A nuclear rotor with a frozen quasiparticle at spin 33/2: bounds from sums of squares

A rigid core with rotational constants a_k = 12, 3, 4 carries a fixed angular momentum j = (0, 0, 11/2). Its energy is Σ a_k (S_k − j_k)², less the constant 121. On the 34 states of S = 33/2, with [S_x, S_y] = iS_z,
H = 12 S_x² + 3 S_y² + 4 S_z² − 44 S_z.
Bound the lowest eigenvalue E.

Bounds are rounded outwards (lower ones down, upper ones up). Gaps come from the printed numbers, unless stated otherwise.

A coherent state along the unit vector n has ⟨S_x²⟩ = 264 n_x² + 8.25, so ⟨H⟩ = 3168 n_x² + 792 n_y² + 1056 n_z² − 726 n_z + 156.75. At n = (0, 0, 1), E ≤ 486.8. At the unrounded minimum the curvatures of ⟨H⟩/S are 12.00 and 300.0, so harmonic fluctuations would lower its 486.75 by (√300.0 − √12.00)²/4, to 438.75 (uncertified). With m the projection on the unrounded best n, the states m = 31/2 and 29/2 lie 156 and 305 above m = 33/2, and |⟨33/2|H|29/2⟩| ≈ 103. Mixing m ≥ 29/2 gives E ≤ 455.00, m ≥ 25/2 gives E ≤ 445.02, m ≥ 17/2 gives E ≤ 439.68 and m ≥ 1/2 gives E ≤ 438.91.

Berezin–Lieb. H is an integral over coherent-state projectors, which resolve the identity, of a function found by S_x → 17.5 n_x and S_x² → 17.5·18 n_x² − 8.75. So E is at least that function's minimum on the sphere. The function is 3780 n_x² + 945 n_y² + 1260 n_z² − 770 n_z − 166.25. Adding −882 (n² − 1) and completing squares, E ≥ −166.25 + 882 − 385²/378 ≥ 323.6.

Real squares. Adding −2.7 times the Casimir S_x² + S_y² + S_z² = 288.75 gives H − 779.625 = 9.3 S_x² + 0.3 S_y² + 1.3 S_z² − 44 S_z. Completing each square, E ≥ 779.625 − 22²/1.3 ≥ 407.3. Equality would need the sharp values S_x = 0, S_y = 0 and S_z ≈ 16.9, against ΔS_x ΔS_y ≥ |⟨S_z⟩|/2 ≈ 8.45.

Complex squares are positive too, and bring in the commutators:
A = 9.35 S_x + 1.8 iS_y, A†A = 87.4225 S_x² + 3.24 S_y² − 16.83 S_z,
B = 1.35 S_z − 21.1, B†B = 1.8225 S_z² − 56.97 S_z + 445.21.
With −2.65 times the Casimir,
H − 765.1875 = 9.35 S_x² + 0.35 S_y² + 1.35 S_z² − 44 S_z = A†A/9.35 + B†B/1.35 + r S_y² − 21.1²/1.35,
where r = 0.35 − 1.8²/9.35 ≈ 0.0035 > 0. So E ≥ 765.1875 − 21.1²/1.35 ≥ 435.40.

Diagonalization gives E ≤ 438.9002, which is about 47.8 below the best coherent state's 486.75. Gaps are shares of that 47.8. The ground state's unrounded moments give ⟨A†A/9.35⟩ ≈ 0.65, ⟨B†B/1.35⟩ ≈ 2.7 and ⟨r S_y²⟩ ≈ 0.12. The best sums of squares of polynomials of degree d in the spin give these bounds, beside the (uncertified) moments of their dual solutions. Each row has its own certificate, which isn't printed, so d = 1 can beat the rounded squares above.
d | operators | E ≥ | gap | ⟨S_x²⟩ | ⟨S_y²⟩ | ⟨S_z²⟩ | ⟨S_z⟩ | time
1 | 4 | 435.5504 | 7.0% | 1.51 | 40.88 | 246.37 | 15.70 | 30 ms
2 | 9 | 438.8968 | 0.0071% | 1.85 | 34.09 | 252.80 | 15.84 | 70 ms
exact | – | 438.9001 | – | 1.86 | 34.08 | 252.82 | 15.84 | –

For other spins, with the linear terms multiplied by S/16.5, the energy, that scale and each method's gap are below. The row S = 33/2 uses the figures above, and the others unrounded ones.
S | E ≤ | scale | Berezin–Lieb | real squares | d = 1 | d = 2
4 | 40.9 | 10.5 | 303% | 82% | 23% | 0.14%
8 | 123.1 | 22.2 | 264% | 73% | 13% | 0.029%
33/2 | 439.0 | 47.8 | 241% | 66% | 7.0% | 0.0071%
33 | 1601.4 | 98.1 | 229% | 62% | 3.8% | ≤0.01%
66 | 6103.9 | 199 | 222% | 61% | 2.0% | ≤0.01%